The saturation field of the Hubbard model with correlated hopping on the anisotropic triangular lattice

Spin-½ electrons move on an infinite two-dimensional lattice. The bond vectors, in the lattice basis, are of two types:
  α (sides): (1,0), (0,1), with t = 1, κ = −0.5
  β (one diagonal): (1,1), with t = 0.7, κ = −0.35
Each site has six bonds.

  H = Σ_bonds [−t T_ij + κ(X_ij + X_ji)] + Σ_sites U d_i,

with T_ij = Σ_σ (c†_iσ c_jσ + h.c.), n_i = n_i↑ + n_i↓, d_i = n_i↑ n_i↓ and X_ij = Σ_σ (c†_iσ c_jσ + h.c.) n_i,−σ. Here U = 4. There is n = 1 electron per site. A field adds −ω times the total Sᶻ. What is the least ω = ω_c at which the state with all spins up is a ground state?

Bounds are rounded outwards (lower ones down, upper ones up), and Lanczos's values of Δ up. Percentages come from the printed bounds.

A lower bound on ω_c. The polarized state cannot hop, and is an eigenstate of H with energy 0 per site. If one flipped spin changes H by Δ, a dilute gas of them wins for ω < −Δ. Apply S⁻_i, summed over the cells R with phase exp(ik·R) at k = (π, π). Lanczos's recursion from this state has the diagonal elements 0, 3.3, 11896/4549, ≈2.3568, ≈2.8420 and squared couplings 36, 45.49, ≈34.342, ≈37.981. Numbers marked ≈ are rounded from exact fractions, which the later steps use. Two vectors give Δ = 1.65 − √(2.7225 + 36) ≤ −4.5727, and further ones −6.8112, −7.7938 and −8.3274.
A larger basis has every configuration, up to translation, that H reaches in a few steps from a flip within one site. With 127 of them, the lowest Δ is about −1.113 at k = (0, 0), −5.248 at (0, π/2), −7.788 at (0, π), −7.600 at (2π/3, −2π/3), −9.102 at (2π/3, 2π/3), −9.150 at (5π/6, 5π/6), −8.594 at (π, π/2) and −8.984 at (π, π). At k = (5π/6, 5π/6), the best of 144 values scanned, the proved bounds are:
steps | configurations | ω_c is at least
1 | 7 | 5.4118
2 | 19 | 7.4626
3 | 37 | 8.3296
4 | 61 | 8.7599
6 | 127 | 9.1498
9 | 271 | 9.3623
12 | 469 | 9.4466
The flip can also fall apart. A hole at k = (5π/6, 5π/6) changes H by at most −2.7641, and a distant down electron at k = (0, 0) by at most −6.8000, so ω_c ≥ 9.5641, which is better.

An upper bound. Spread the terms of one cell of H − ωSᶻ − μ Σ n_i over equivalent places in a cluster operator h, or in several (I, II, …). The whole is then a positive sum of symmetric copies of these, so if all spins up is lowest in each, it is an exact ground state. The table has the least ω for which this was proved, with each type of term's total shared equally and with the shares optimized. In equal sharing, each of several clusters counts once for every symmetric copy that it has per cell. Sites are named by position, so 10 is the site at (1,0).
row | sites | bonds | equal weights | optimized | excess over 9.5641 | seconds
(a) | 00 01; 00 11 | 1α; 1β | 16.111 | 14.323 | 50% | <0.1
(b) | 00 01 11 | 2α 1β | 11.077 | 10.334 | 8.0% | <0.1
(c) | 00 01 10 11 | 4α 1β | 10.705 | 10.175 | 6.4% | <0.1
(d) | 00 01 02 11 12 | 5α 2β | 11.031 | 10.069 | 5.3% | 0.2
(e) | 00 01 02 10 11 12 | 7α 2β | 11.043 | 10.004 | 4.6% | 0.6
(f) | 00 01 10 11 12 21 | 6α 3β | 11.723 | 10.000 | 4.6% | 0.6
(g) | 00 01 10 11 12 21 22 | 8α 4β | 10.924 | 9.950 | 4.0% | 2

Row (a), with sites numbered from 1 as listed, has bonds α 12 in I and β 12 in II. At ω = 14.33 and μ = −0.002, take
  h on I = −2 T_12 − 2(X_12 + X_21)/2 + 2.963(d_1 + d_2)/2 − 0.028(n_1 + n_2)/2 − 10.614(Sᶻ_1 + Sᶻ_2)/2.
  h on II = −0.7 T_12 − 0.7(X_12 + X_21)/2 + 1.037(d_1 + d_2)/2 + 0.03(n_1 + n_2)/2 − 3.716(Sᶻ_1 + Sᶻ_2)/2.
All spins up has −5.335 and −1.828. With Sᶻ lower by ½, 1, 3/2, … the lowest levels exceed that by about 0.12, 0.002, 5.43, 10.61 on I; 0.06, 0.001, 1.92, 3.72 on II. So ω_c ≤ 14.33. The table's 14.323 has a separate certificate, not shown, with less rounded coefficients.

Row (b) has bonds α 12 23, β 13. At ω = 10.34 and μ = −1.737, take
  h = −2(T_12 + T_23)/2 − 0.7 T_13 − 1.049(X_12 + X_32)/2 − 0.951(X_21 + X_23)/2 − 0.7(X_13 + X_31)/2 + 1.881(d_1 + d_3)/2 + 2.119 d_2 + 1.606(n_1 + n_3)/2 + 0.131 n_2 − 6.11(Sᶻ_1 + Sᶻ_3)/2 − 4.23 Sᶻ_2.
All spins up has −3.433. The levels exceed that by about 0.02, 0.002, 0.11, 2.98, 6.91, 10.34. So ω_c ≤ 10.34. The table's 10.334 has a separate certificate.

Row (c) has bonds α 12 13 24 34, β 14. At ω = 10.18 and μ = −1.957, take
  h = −2(T_12 + T_13 + T_24 + T_34)/4 − 0.7 T_14 − 1.122(X_12 + X_13 + X_42 + X_43)/4 − 0.878(X_21 + X_24 + X_31 + X_34)/4 − 0.7(X_14 + X_41)/2 + 2.449(d_1 + d_4)/2 + 1.551(d_2 + d_3)/2 + 1.529(n_1 + n_4)/2 + 0.428(n_2 + n_3)/2 − 5.936(Sᶻ_1 + Sᶻ_4)/2 − 4.244(Sᶻ_2 + Sᶻ_3)/2.
All spins up has −3.133. The levels exceed that by about 0.02, 0.001, 0.02, 0.91, 2.10, 4.54, 7.23, 10.18. So ω_c ≤ 10.18. The table's 10.175 has a separate certificate.

Row (e) has bonds α 12 14 23 25 36 45 56, β 15 26. At ω = 10.01 and μ = −1.913, take
  h = −0.613(T_12 + T_56)/2 − 0.356(T_14 + T_36)/2 − 0.336(T_23 + T_45)/2 − 0.695 T_25 − 0.7(T_15 + T_26)/2 − 0.388(X_12 + X_65)/2 − 0.176(X_14 + X_63)/2 − 0.451(X_21 + X_56)/2 − 0.257(X_23 + X_54)/2 − 0.391(X_25 + X_52)/2 − 0.205(X_32 + X_45)/2 − 0.132(X_36 + X_41)/2 − 0.39(X_15 + X_62)/2 − 0.31(X_26 + X_51)/2 + 1.272(d_1 + d_6)/2 + 2.292(d_2 + d_5)/2 + 0.436(d_3 + d_4)/2 + 0.764(n_1 + n_6)/2 + 0.925(n_2 + n_5)/2 + 0.224(n_3 + n_4)/2 − 2.952(Sᶻ_1 + Sᶻ_6)/2 − 5.547(Sᶻ_2 + Sᶻ_5)/2 − 1.511(Sᶻ_3 + Sᶻ_4)/2.
All spins up has −3.092. The levels exceed that by about 0.02, 0.001, 0.005, 0.29, 0.58, 0.95, 1.60, 2.26, 3.34, 5.22, 7.45, 10.01. So ω_c ≤ 10.01. The table's 10.004 has a separate certificate.

Row (g) is best, and equal weights reach only 10.705. Result: 9.5641 ≤ ω_c ≤ 9.95. So no larger complex can lie more than 0.3859 per flip below the best of the trial states. The upper bound comes from row (g), by a separate certificate that is not shown.